Bounds on the addition energy of a 12-site piece of the triangular lattice in the Hubbard model

The sites, with one orbital each, lie on a triangular grid:

     1
   2   3   4
 5   6       7   8
       9  10  11
            12

The 18 nearest-neighbour bonds are 1–2–3–4, 5–6, 7–8, 9–10–11–12, 1–3, 2–5, 2–6, 3–6, 4–7, 6–9, 7–10, 7–11, 8–11 and 10–12. The Hamiltonian is H = −t Σ hᵢⱼ + U Σ nᵢ↑nᵢ↓, where hᵢⱼ = Σσ (c†ᵢσ cⱼσ + h.c.) hops along a bond. Here t = 1 and U = 6, so energies are in units of t.

E(N) is the lowest energy of this finite lattice model with N electrons and any spin. We bound Δ = E(14) + E(12) − 2E(13).

Bounds are rounded outwards (lower ones down, upper ones up). Differences and percentages come from the printed numbers.

The one-electron levels are −3.2361, −2.9354, −1.3028, −0.6180 (twice), 0, 0.4626, 1.2361, 1.4728, 1.6180 (twice) and 2.3028, so 13 free electrons leave an open shell, with one in the orbital at 0.4626. Site by site, the frontier orbital is (0.31, 0.22, −0.36, 0, 0.31, −0.36, 0.36, −0.31, 0, 0.36, −0.22, −0.31) at 0.4626.

energy | N = 12 | N = 13 | N = 14 | second difference
free electrons | −17.4206 | −16.9580 | −16.4954 | 0.0000
least interaction energy | 0 | 6 | 12 | 0
best determinant found (upper bounds) | −4.510 | 0.074 | 4.420 | −0.238
Lanczos vector (upper bounds) | −5.833 | −1.694 | 2.785 | 0.340

The Lanczos vectors have spins 0, 1/2 and 0. To prove Δ > 0, lower bounds on E(12) and E(14) must add up to more than 2×(−1.694) = −3.388. For each N we minimize ⟨H⟩ over moments for which ⟨A†B⟩ is a positive semidefinite matrix and ⟨A†(Σnᵢ − N)⟩ = 0, averaging over the four permutations of the sites that preserve H, and verify the dual solution in interval arithmetic. For N = 13 every multiplet has a member with total Sᶻ = ½, so that is fixed too. Rung 0 draws A and B from 1, cᵢσ, nᵢ, nᵢ↑nᵢ↓, cᵢ↑cᵢ↓ and the spins Sᵢ, and each later rung adds a family, all together with adjoints, spin-rotated images and i ↔ j.

rung | added | most moments | seconds | E(12) ≥ | E(13) ≥ | E(14) ≥ | Δ ≥ | Δ ≤
0 | – | 261 | 0.1 | −16.838 | −10.799 | −4.421 | −17.871 | 18.550
1 | nᵢ↓cᵢ↑ on the 12 sites | 371 | 0.2 | −8.250 | −4.082 | 0.719 | −4.143 | 5.116
2 | Sᶻᵢcⱼ↑ + S⁻ᵢcⱼ↓ on the 18 bonds | 1057 | 1.3 | −6.802 | −2.781 | 1.963 | −1.451 | 2.514
3 | Sᶻᵢcₖ↑ + S⁻ᵢcₖ↓ on the 20 pairs i, k two bonds apart | 2503 | 11 | −6.460 | −2.600 | 2.103 | −0.969 | 2.152
4 | Sᵢ×Sⱼ on the 18 bonds | 2618 | 13 | −6.460 | −2.599 | 2.106 | −0.966 | 2.150
5 | nᵢcⱼ↑ on the 18 bonds | 4230 | 40 | −6.436 | −2.498 | 2.190 | −0.858 | 1.948

No rung decides the sign of Δ, which the trial states put at 0.340. The last brackets on the three energies are 0.603, 0.804 and 0.595 wide, which makes that on Δ 2.806 wide, or 825% of the trial states' |Δ|.

Rung 4 gives these bounds when it is told less about the sector.

rung 4 with | E(12) ≥ | E(13) ≥ | E(14) ≥ | Δ ≥ | Δ ≤
no condition on Sᶻ | −6.460 | −2.624 | 2.106 | −0.966 | 2.200
only ⟨Σnᵢ⟩ = N | −6.460 | −2.624 | 2.106 | −0.966 | 2.200

These are some of the last rung's uncertified moments, with the symmetry-averaged trial states' in brackets.

moment | N = 12 | N = 13 | N = 14
⟨n₁⟩ | 0.998 (0.989) | 1.074 (1.066) | 1.158 (1.176)
⟨n₂⟩ | 0.994 (1.009) | 1.077 (1.057) | 1.149 (1.137)
⟨n₃⟩ | 0.998 (1.000) | 1.094 (1.115) | 1.184 (1.183)
⟨n₄⟩ | 1.014 (1.012) | 1.088 (1.081) | 1.167 (1.145)
Σ⟨nᵢ↑nᵢ↓⟩ | 0.870 (0.843) | 1.601 (1.665) | 2.440 (2.514)

Around other electron numbers, rung 3 gives:

N | E(N) ≥ | E(N) ≤ | Δ ≥ | trial Δ | Δ ≤
9 | −11.858 | −11.244 | – | – | –
10 | −10.747 | −10.215 | −0.345 | 0.959 | 2.023
11 | −8.917 | −8.227 | −0.753 | 0.406 | 1.786
12 | −6.460 | −5.833 | 0.149 | 1.745 | 2.999
13 | −2.600 | −1.694 | −0.969 | 0.340 | 2.152
14 | 2.103 | 2.785 | −0.614 | 1.090 | 2.454
15 | 7.556 | 8.354 | −1.187 | 0.200 | 1.796
16 | 13.418 | 14.123 | −1.001 | 0.374 | 1.784
17 | 19.689 | 20.266 | – | – | –